Freezing one spin at a time: a lower bound for a 10-site piece of the triangular lattice in the Hubbard model

The sites, with one orbital each, lie on a triangular grid:

           1   2
 3   4   5   6   7
   8           9  10

The 15 nearest-neighbour bonds are 1–2, 3–4–5–6–7, 9–10, 1–5, 1–6, 2–6, 2–7, 3–8, 4–8, 6–9, 7–9 and 7–10. The Hamiltonian is H = −t Σ hᵢⱼ + U Σ nᵢ↑nᵢ↓, where hᵢⱼ = Σσ (c†ᵢσ cⱼσ + h.c.) hops along a bond. Here t = 1 and U = 3, so energies are in units of t.

We bound E₀, the lowest energy of this finite lattice model with eight electrons, from below using only 10×10 matrices.

Bounds are rounded outwards (lower ones down, upper ones up), unless marked “about”. Gaps and percentages come from the printed numbers.

The one-electron levels are −3.423, −2.192, −1.531, −0.314, 0.546, 0.705, 1, 1.393, 1.793 and 2.023, so eight free electrons close a shell below a gap of 0.860. Minimizing the one-body part and the interaction separately gives about −14.92. From above, the best determinant found, which breaks spin symmetry with |n↑ − n↓| up to 0.50, gives −10.018 and a Lanczos vector of spin 0 over 44,100 determinants gives E₀ ≤ −11.062, a correlation energy of 1.044.

Every multiplet has a state with four electrons of each spin. Write H = H↑ + H↓, where H↑ has the up spins' one-body terms and half of the interaction. The down electrons don't move in H↑ (a Falicov–Kimball model), so its minimum is found by freezing them on four sites, raising those by 1.5, and filling the lowest four levels. H↓ has the same minimum. There are 210 patterns, in 154 symmetry classes, and all were bounded in interval arithmetic in <0.01 s. These are the lowest eight and the highest two. A bond is cut if just one of its ends holds a frozen electron.

frozen on | equivalent patterns | bonds cut | moving electrons there | energy ≥
{1, 3, 6, 10} | 2 | 10 | 0.78 | −5.8856
{3, 6, 7, 10} | 2 | 9 | 0.79 | −5.8731
{1, 3, 6, 9} | 2 | 9 | 0.79 | −5.8622
{1, 3, 7, 10} | 2 | 9 | 0.76 | −5.8622
{1, 3, 6, 7} | 2 | 10 | 0.82 | −5.8473
{3, 4, 6, 10} | 2 | 10 | 0.80 | −5.8419
{1, 4, 6, 10} | 1 | 11 | 0.81 | −5.8397
{3, 6, 8, 10} | 1 | 9 | 0.80 | −5.8338
{1, 2, 4, 5} | 1 | 6 | 1.09 | −5.1798
{1, 2, 5, 6} | 1 | 4 | 1.25 | −5.1770

With {1, 3, 6, 10} frozen, the filled levels are −2.866, −1.903, −0.924 and −0.192, and the next is 0.957. Before rounding, the filled levels add up to the table's first energy, so E₀ ≥ 2×(−5.8856) = −11.7712. That closes 82% of the distance from −14.92 to the upper bound and leaves 68% of the correlation energy.

Nothing yet makes the frozen and the moving electrons share one density, as the two spins do at Sᶻ = 0 in any multiplet. Adding Σ wᵢ(nᵢ↑ − nᵢ↓) to H↑ and subtracting it from H↓ leaves H unchanged, and keeps the halves mirror images. A moving electron now pays wᵢ and a frozen one −wᵢ. The table gives mean densities per spin and site for the pattern above, each rounded on its own, and tuned values of w, with w₁ = 0.

equivalent sites | frozen | moving | trial state | w
1 | 1 | 0.22 | 0.37 | 0
2 | 0 | 0.67 | 0.46 | 0.13
3, 8 | 1/2 | 0.34 | 0.39 | 0.01
4 | 0 | 0.44 | 0.40 | 0.06
5 | 0 | 0.67 | 0.49 | 0.19
6 | 1 | 0.22 | 0.34 | −0.01
7 | 0 | 0.40 | 0.38 | 0.04
9 | 0 | 0.54 | 0.39 | −0.02
10 | 1 | 0.17 | 0.40 | −0.02

lowest patterns now | bonds cut | filled levels' sum ≥ | Σw over the pattern | energy ≥
{3, 6, 7, 10} | 9 | −5.6489 | 0.02 | −5.6689
{1, 3, 4, 7} | 10 | −5.5569 | 0.11 | −5.6669
{3, 5, 6, 10} | 10 | −5.4960 | 0.17 | −5.6660
{1, 2, 3, 9} | 9 | −5.5459 | 0.12 | −5.6659
{4, 6, 7, 10} | 10 | −5.5933 | 0.07 | −5.6633
{2, 3, 5, 9} | 11 | −5.3532 | 0.31 | −5.6632

So E₀ ≥ 2×(−5.6689) = −11.3378, and the gap shrinks by 61%, to 26% of the correlation energy. For other U and electron numbers N the same steps give:

U | N | a lowest pattern at w = 0 | bonds cut | E₀ ≥ | with tuned w | E₀ ≤ (determinant)
−4 | 8 | {2, 3, 5, 9} | 11 | −24.637 | −24.156 | −22.327
0.5 | 8 | {1, 3, 6, 10} | 10 | −14.265 | −14.134 | −14.083
2 | 8 | {1, 3, 6, 10} | 10 | −12.631 | −12.233 | −11.610
4 | 8 | {1, 3, 6, 10} | 10 | −11.062 | −10.647 | −8.805
8 | 8 | {1, 3, 7, 10} | 9 | −9.356 | −8.968 | −6.204
16 | 8 | {1, 3, 7, 10} | 9 | −8.015 | −7.621 | −4.661
3 | 2 | {3} | 2 | −6.842 | −6.482 | −6.359
3 | 4 | {9, 10} | 3 | −10.796 | −10.415 | −9.927
3 | 6 | {2, 3, 10} | 7 | −12.621 | −12.310 | −11.548
3 | 10 | {1, 3, 4, 6, 7} | 11 | −9.071 | −8.523 | −6.730
3 | 12 | {2, 3, 4, 6, 7, 8} | 7 | −4.308 | −3.823 | −2.205
3 | 14 | {1, 2, 4, 5, 6, 7, 9} | 4 | 2.101 | 3.066 | 3.880